Certified correlations of the spin-(½, 1) XXZ comb

Each cell n ∈ ℤ has spins aₙ and bₙ of lengths ½ and 1 (ħ = 1), and

H = Σₙ [aˣₙaˣₙ₊₁ + aʸₙaʸₙ₊₁ + 0.25 (aᶻₙaᶻₙ₊₁ + aᶻₙbᶻₙ) + aˣₙbˣₙ + aʸₙbʸₙ].

Bound the mean of O = (bᶻₙ)², averaged over n, in every ground state, and then other correlations.

Bounds, including those on probabilities, are rounded outwards (lower ones down, upper ones up). Widths and probabilities come from the printed bounds.

The spectrum of O runs from 0 to 1. A matrix-product state of bond dimension χ = 48 has energy at most U = −0.9245 per cell. A ground state of H is a trial state for H + tΣₙO, so if that operator's energy is at least L(t), then t⟨O⟩ ≥ L(t) − U.

For t = 0.5, that operator is the sum of the translates of

K = 0.7 (aˣ₁aˣ₂ + aʸ₁aʸ₂) + 0.3 (aˣ₂aˣ₃ + aʸ₂aʸ₃) + 0.1 aᶻ₁aᶻ₂ + 0.15 aᶻ₂aᶻ₃ + 0.6 (aˣ₁bˣ₁ + aʸ₁bʸ₁) + 0.4 (aˣ₂bˣ₂ + aʸ₂bʸ₂) − 0.25 aᶻ₁bᶻ₁ + 0.5 aᶻ₂bᶻ₂ + 0.2 (bᶻ₁)² + 0.3 (bᶻ₂)².

The sectors of K begin at −0.786 for total Sᶻ = ±½, −0.650 for ±3/2, −0.281 for ±5/2 and 0.6875 for ±7/2. So ⟨O⟩ ≥ (−0.786 + 0.9245)/0.5 ≥ 0.277.

For t = −0.5, take

K = 0.64 (aˣ₁aˣ₂ + aʸ₁aʸ₂) + 0.36 (aˣ₂aˣ₃ + aʸ₂aʸ₃) − 0.06 aᶻ₁aᶻ₂ + 0.31 aᶻ₂aᶻ₃ + 0.02 (aˣ₁bˣ₁ + aʸ₁bʸ₁) + 0.98 (aˣ₂bˣ₂ + aʸ₂bʸ₂) + 0.15 aᶻ₁bᶻ₁ + 0.1 aᶻ₂bᶻ₂ + 0.01 (bᶻ₁)² − 0.51 (bᶻ₂)².

The sectors of K begin at −1.2462 for total Sᶻ = ±½, −1.2459 for ±3/2, −1.117 for ±5/2 and −0.3125 for ±7/2. So ⟨O⟩ ≤ (−1.247 + 0.9245)/(−0.5) ≤ 0.645.

Averaged over translations, any state's density matrix on the consecutive sites b₁, a₂, b₂, a₃, b₃, a₄, b₄ (written b₁…b₄) has equal marginals on its first and last five spins. Minimizing the energy over all such matrices, at round values of t picked with hindsight from the optimization below, gives:

t | L(t) | ⟨O⟩
−0.5 | −1.226 | ≤ 0.603
−0.2 | −1.0367 | ≤ 0.561
−0.1 | −0.9832 | ≤ 0.587
0.1 | −0.8906 | ≥ 0.339
0.2 | −0.8513 | ≥ 0.366
0.5 | −0.758 | ≥ 0.333

With t optimized for each side, and shown rounded, the interval closes as follows. Each row rests on separate certificates, which are not printed. Widths are fractions of the operator's spectral range.

best cluster tried of each length, by L(0) | L(0) | best t (lower, upper) | ⟨O⟩ | width | time
a₁b₁a₂ | −1.063 | 1.5, −0.333 | 0.091 to 0.801 | 71% | 0.05 s
a₁…b₂ | −1.002 | 0.686, −0.50 | 0.145 to 0.780 | 64% | 0.09 s
a₁…a₃ | −0.952 | 0.365, −0.324 | 0.302 to 0.626 | 32% | 0.1 s
a₁…b₃ | −0.940 | 0.26, −0.2483 | 0.352 to 0.586 | 23% | 0.4 s
b₁…b₄ | −0.935 | 0.21, −0.205 | 0.366 to 0.561 | 20% | 3 s

Without any U, b₁…b₄ allows 0 to 1; with U = −0.74999 (χ = 1), 0.098 to 0.873; with U = −0.913 (χ = 2), 0.322 to 0.606; with U = −0.9225 (χ = 4), 0.357 to 0.570.

The same method bounds other means. The last two columns, from the density matrix that gives L(0) and from the trial state, are uncertified.

operator | spectral range | proved on b₁…b₄ | width | at L(0) | trial state
aˣₙaˣₙ₊₁ + aʸₙaʸₙ₊₁ | 1 | −0.265 to −0.179 | 8.6% | −0.225 | −0.215
aᶻₙaᶻₙ₊₁ | 0.5 | −0.063 to −0.009 | 11% | −0.036 | −0.035
aˣₙbˣₙ + aʸₙbʸₙ | 1.414 | −0.686 to −0.611 | 5.3% | −0.655 | −0.655
aᶻₙbᶻₙ | 1 | −0.231 to −0.133 | 9.8% | −0.181 | −0.184
(bᶻₙ)² | 1 | 0.366 to 0.561 | 20% | 0.463 | 0.472
bᶻₙaᶻₙ₊₁ | 1 | −0.041 to 0.050 | 9.1% | 0.003 | 0.003
bˣₙaˣₙ₊₁ + bʸₙaʸₙ₊₁ | 1.414 | 0.361 to 0.496 | 9.5% | 0.434 | 0.411
bᶻₙbᶻₙ₊₁ | 2 | −0.227 to −0.015 | 11% | −0.110 | −0.077
bˣₙbˣₙ₊₁ + bʸₙbʸₙ₊₁ | 2.828 | −1.064 to −0.826 | 8.4% | −0.985 | −0.920

These averages over n have consequences. The spins aₙ and bₙ are entangled for at least some n, as −0.611 < −0.5, the limit for separable states. The spin bₙ has z component 0 with mean probability 43.9 to 63.4%. The sign of ⟨bᶻₙaᶻₙ₊₁⟩ stays open.